Testing the textbook uncertainty estimate for a linear-plus-quadratic potential in three dimensions

(a) A particle in three dimensions has H = −∇² + V with V = r²/4 + r (ħ²/2m = 1). E₀ is its lowest energy with angular momentum ℓ = 1. The kinetic energy here is at least (25/4)/⟨r²⟩. Let C be the minimum over s > 0 of F = 25/(4s²) + V(s). Prove or refute the claim E₀ ≥ C.
(b) As in (a), with V = r²/2 + r.
(c) As in (a), with V = 9r² + r.

Bounds, including those on C, are rounded outwards (lower ones down, upper ones up). Gaps and percentages come from the rounded numbers as printed.

(a) Writing ψ = rYf(r), with Y a spherical harmonic, makes f a radial function in 5 dimensions, with ∇²f = f″ + 4f′/r and weight r⁴.

Jensen's inequality would settle it if V were convex in r², but r is concave in it. Here F = s²/4 + s + 25/(4s²), and
  s²(F − 113/25) = s⁴/4 + s³ − 113s²/25 + 25/4 = (s − 11/6)²(s²/4 + 23s/12 + 267/400) + (s − 2)² + 29s/5400 + 31/4800 ≥ 0
while F(9/5) = 81/100 + 9/5 + 625/324 = 18383/4050 < 4.540. So C is at most that, and at least 113/25 = 4.52.

The state f = e^(−a²r²/2) has ⟨rⁿ⁺²⟩/⟨rⁿ⟩ = (n + 5)/(2a²) and ⟨r⟩ = 8/(3√π·a), and kinetic energy 5a²/2. So ⟨H⟩ = 5a²/2 + 5/(8a²) + 8/(3√π·a), which has a minimum near a = 0.842, and a = 4/5 gives E₀ ≤ 8/5 + 125/128 + 10/(3√π) < 4.458. That is less than C, so the claim is false.

A valid lower bound. For real W(r), integrating ‖f′ + Wf‖² by parts gives H = A†A + U, with A = d/dr + W and U = V + div W − W², where div W = W′ + 4W/r (it is enough to treat f that vanish near r = 0). As A†A ≥ 0, E₀ ≥ inf U, and a number lies under U if the difference can be written with no negative term. With W = br + a, U = (1/4 − b²)r² + (1 − 2ab)r + 5b − a² + 4a/r, and inf U is largest near a = 0.401 and b = 0.500. For W = r/2 + 1/3,
  div W = 5/2 + 4/(3r) and W² = r²/4 + r/3 + 1/9
  U = 2r/3 + 43/18 + 4/(3r)
  r(U − 383/90) = 2r²/3 − 28r/15 + 4/3 = (2/3)(r − 7/5)² + 2/75 ≥ 0
so E₀ ≥ 383/90 > 4.255.

So 4.255 ≤ E₀ ≤ 4.458, a gap of 4.6% of the height above the bottom of the well. Numerically (uncertified) E₀ ≈ 4.4384. On the same scale the lower bound misses it by 4.1%, and the upper by 0.44%. C ≈ 4.5314 lies above the numerical E₀ by 2.1% of that scale.

(b) Jensen's inequality would settle it if V were convex in r², but r is concave in it. Here F = s²/2 + s + 25/(4s²), and
  s²(F − 53/10) = s⁴/2 + s³ − 53s²/10 + 25/4 = (s − 5/3)²(s²/2 + 8s/3 + 19/9) + (4/45)(s − 25/12)² ≥ 0
while F(5/3) = 25/18 + 5/3 + 9/4 = 191/36 < 5.306. So C is at most that, and at least 53/10 = 5.3.

The state f = e^(−a²r²/2) has ⟨rⁿ⁺²⟩/⟨rⁿ⟩ = (n + 5)/(2a²) and ⟨r⟩ = 8/(3√π·a), and kinetic energy 5a²/2. So ⟨H⟩ = 5a²/2 + 5/(4a²) + 8/(3√π·a), which has a minimum near a = 0.941, and a = 1 gives E₀ ≤ 5/2 + 5/4 + 8/(3√π) = 15/4 + 8/(3√π) < 5.255. That is less than C, so the claim is false.

A valid lower bound. With W = br + a, U = (1/2 − b²)r² + (1 − 2ab)r + 5b − a² + 4a/r, and inf U is largest near a = 0.308 and b = 0.707. For W = 7r/10 + 3/10,
  div W = 7/2 + 6/(5r) and W² = 49r²/100 + 21r/50 + 9/100
  U = r²/100 + 29r/50 + 341/100 + 6/(5r)
  r(U − 3183/625) = r³/100 + 29r²/50 − 4207r/2500 + 6/5 = (r − 7/5)²(r/100 + 76/125) + 26/3125 ≥ 0
so E₀ ≥ 3183/625 > 5.092.

So 5.092 ≤ E₀ ≤ 5.255, a gap of 3.1% of the height above the bottom of the well. Numerically (uncertified) E₀ ≈ 5.2227. On the same scale the lower bound misses it by 2.5%, and the upper by 0.62%. C ≈ 5.3055 lies above the numerical E₀ by 1.6% of that scale.

(c) Jensen's inequality would settle it if V were convex in r², but r is concave in it. Here F = 9s² + s + 25/(4s²), and
  s²(F − 3181/200) = 9s⁴ + s³ − 3181s²/200 + 25/4 = (s − 9/10)²(9s² + 86s/5 + 3047/425) + (81/136)(s − 194/225)² ≥ 0
while F(9/10) = 729/100 + 9/10 + 625/81 = 128839/8100 < 15.90605. So C is at most that, and at least 3181/200 = 15.905.

The state f = e^(−a²r²/2) has ⟨rⁿ⁺²⟩/⟨rⁿ⟩ = (n + 5)/(2a²) and ⟨r⟩ = 8/(3√π·a), and kinetic energy 5a²/2. So ⟨H⟩ = 5a²/2 + 45/(2a²) + 8/(3√π·a), which has a minimum near a = 1.76, and a = 7/4 gives E₀ ≤ 245/32 + 360/49 + 32/(21√π) < 15.86291. That is less than C, so the claim is false.

A valid lower bound. With W = br + a, U = (9 − b²)r² + (1 − 2ab)r + 5b − a² + 4a/r, and inf U is largest near a = 0.0820 and b = 3.00. For W = 3r + 2/25,
  div W = 15 + 8/(25r) and W² = 9r² + 12r/25 + 4/625
  U = 13r/25 + 9371/625 + 8/(25r)
  r(U − 79/5) = 13r²/25 − 504r/625 + 8/25 = (13/25)(r − 252/325)² + 1496/203125 ≥ 0
so E₀ ≥ 79/5 = 15.8.

So 15.80000 ≤ E₀ ≤ 15.86291, a gap of 0.40% of the height above the bottom of the well. Numerically (uncertified) E₀ ≈ 15.862306. On the same scale the lower bound misses it by 0.39%, and the upper by 0.0038%. C ≈ 15.906031 lies above the numerical E₀ by 0.28% of that scale.